A strict-correlation bound on the ground state of four electrons hopping on 10 sites in a row

A finite lattice model has four spin-polarized electrons, at most one per site. The sites are at A 0, B 1, C 2, D 3, E 4, F 5, G 6, H 7, J 8, K 9. The Coulomb pair energy 100/r is rounded to w = 100, 50, 33, 25, 20, 17, 14, 13, 11 at distances r = 1, 2, 3, 4, 5, 6, 7, 8, 9. A uniform field, adding 20 per unit of the first coordinate, gives the rounded site energies v = A 0, B 20, C 40, D 60, E 80, F 100, G 120, H 140, J 160, K 180. With n_i counting the particles on site i, the Hamiltonian is Ĥ = T + Σ v_i n_i + W, where W is the total repulsion and T hops with amplitude −t = −10 along the bonds AB, BC, CD, DE, EF, FG, GH, HJ, JK. E₀ is its lowest eigenvalue.

Bounds are rounded outwards (lower ones down, upper ones up) after allowing for numerical error, which can lower even a round value. Gaps come from the printed numbers.

The pair energies are
    B   C   D   E   F   G   H   J   K
A 100  50  33  25  20  17  14  13  11
B     100  50  33  25  20  17  14  13
C         100  50  33  25  20  17  14
D             100  50  33  25  20  17
E                 100  50  33  25  20
F                     100  50  33  25
G                         100  50  33
H                             100  50
J                                 100

Upper bounds. Without hopping, the best configuration (list of occupied sites) is ACEH, with repulsion 50 + 25 + 14 + 50 + 20 + 33 = 192 and site energy 260, so E₀ ≤ 452. A trial vector from diagonalizing 210 states gives E₀ ≤ 422.56, with ⟨n⟩ = A 0.99, B 0.39, C 0.61, D 0.23, E 0.66, F 0.14, G 0.25, H 0.51, J 0.20, K 0.02. Gaps are relative to the 29.44 that hopping gains.

Lower bounds. For any potential u, Ĥ = (T + Σ (v_i + u_i) n_i) + (W − Σ u_i n_i). The first part describes free fermions, and is at least the sum of its lowest filled levels, which are rounded down here. The second is classical, and is at least its minimum over the 210 configurations.
1. Take u = 0. The filled levels sum to −4.51 + 19.53 + 39.97 + 59.99 = 114.98. The classical minimum is 144, at ADGK. So E₀ ≥ 258.98 (gap 556%).
2. Take u = −v, which leaves bare hopping. The filled levels sum to −19.19 − 16.83 − 13.10 − 8.31 = −57.43. The classical minimum is 192 + 260 = 452, at ACEH. So E₀ ≥ 394.57 (gap 95%).
3. Take the mean field of the trial occupations, Σ_{j≠i} w_ij ⟨n_j⟩, rounded and shifted: u = (12, 115, 70, 113, 41, 86, 57, 14, 21, 0). The filled levels sum to 11.18 + 105.12 + 117.89 + 138.95 = 373.14. The classical minimum is 192 − 335 = −143, at BDFJ. So E₀ ≥ 230.14 (gap 654%).
4. Maximize over u, which is Kohn–Sham theory with the strictly correlated functional, and round: u = (99, 137, 114, 102, 85, 71, 46, 25, 13, 0). The filled levels sum to 97.27 + 141.69 + 149.33 + 153.83 = 542.12. The classical minimum is 278 − 409 = −131, at ABDF (tied with ABDG, ACEH, ACEJ, ACFJ, ACFK and BDFJ). So E₀ ≥ 411.12 (gap 39%).

Before u is rounded, mixtures of the free ground states and of the classical minima share one density, A 0.99, B 0.40, C 0.60, D 0.40, E 0.45, F 0.21, G 0.35, H 0.45, J 0.15, K 0.02 (uncertified; rounding makes them total 4.02). The determinant of the filled levels is itself a trial state, with energy at most 430.8. The gap of 11.44 has two sources: the trial vector lies 4.37 above step 4's sum of levels and 7.07 above its classical minimum. Eight of the vector's likeliest configurations are
configuration | repulsion W | Σu | W − Σu above its minimum | probability
ACEH | 50 + 25 + 14 + 50 + 20 + 33 = 192 | 323 | 0 | 0.241
ABEH | 100 + 25 + 14 + 33 + 17 + 33 = 222 | 346 | 7 | 0.103
ACEG | 50 + 25 + 17 + 50 + 25 + 50 = 217 | 344 | 4 | 0.097
ACEJ | 50 + 25 + 13 + 50 + 17 + 25 = 180 | 311 | 0 | 0.092
ABDG | 100 + 33 + 17 + 50 + 20 + 33 = 253 | 384 | 0 | 0.066
ABDH | 100 + 33 + 14 + 50 + 17 + 25 = 239 | 363 | 7 | 0.062
ABEG | 100 + 25 + 17 + 33 + 20 + 50 = 245 | 367 | 9 | 0.053
ACFH | 50 + 20 + 14 + 33 + 20 + 50 = 187 | 309 | 9 | 0.046

Changing the hopping, with u optimized anew and each gap relative to that hopping's gain:
t | E₀ ≥, with u = 0 | E₀ ≥, best u | E₀ ≤ | gap
2 | 263.7 | 445.23 | 449.93 | 227%
5 | 262.7 | 432.98 | 441.44 | 80%
10 | 258.9 | 411.12 | 422.56 | 39%
20 | 244.0 | 364.65 | 379.04 | 20%
50 | 144.6 | 212.28 | 231.49 | 8.7%
200 | −662.3 | −623.53 | −597.11 | 2.5%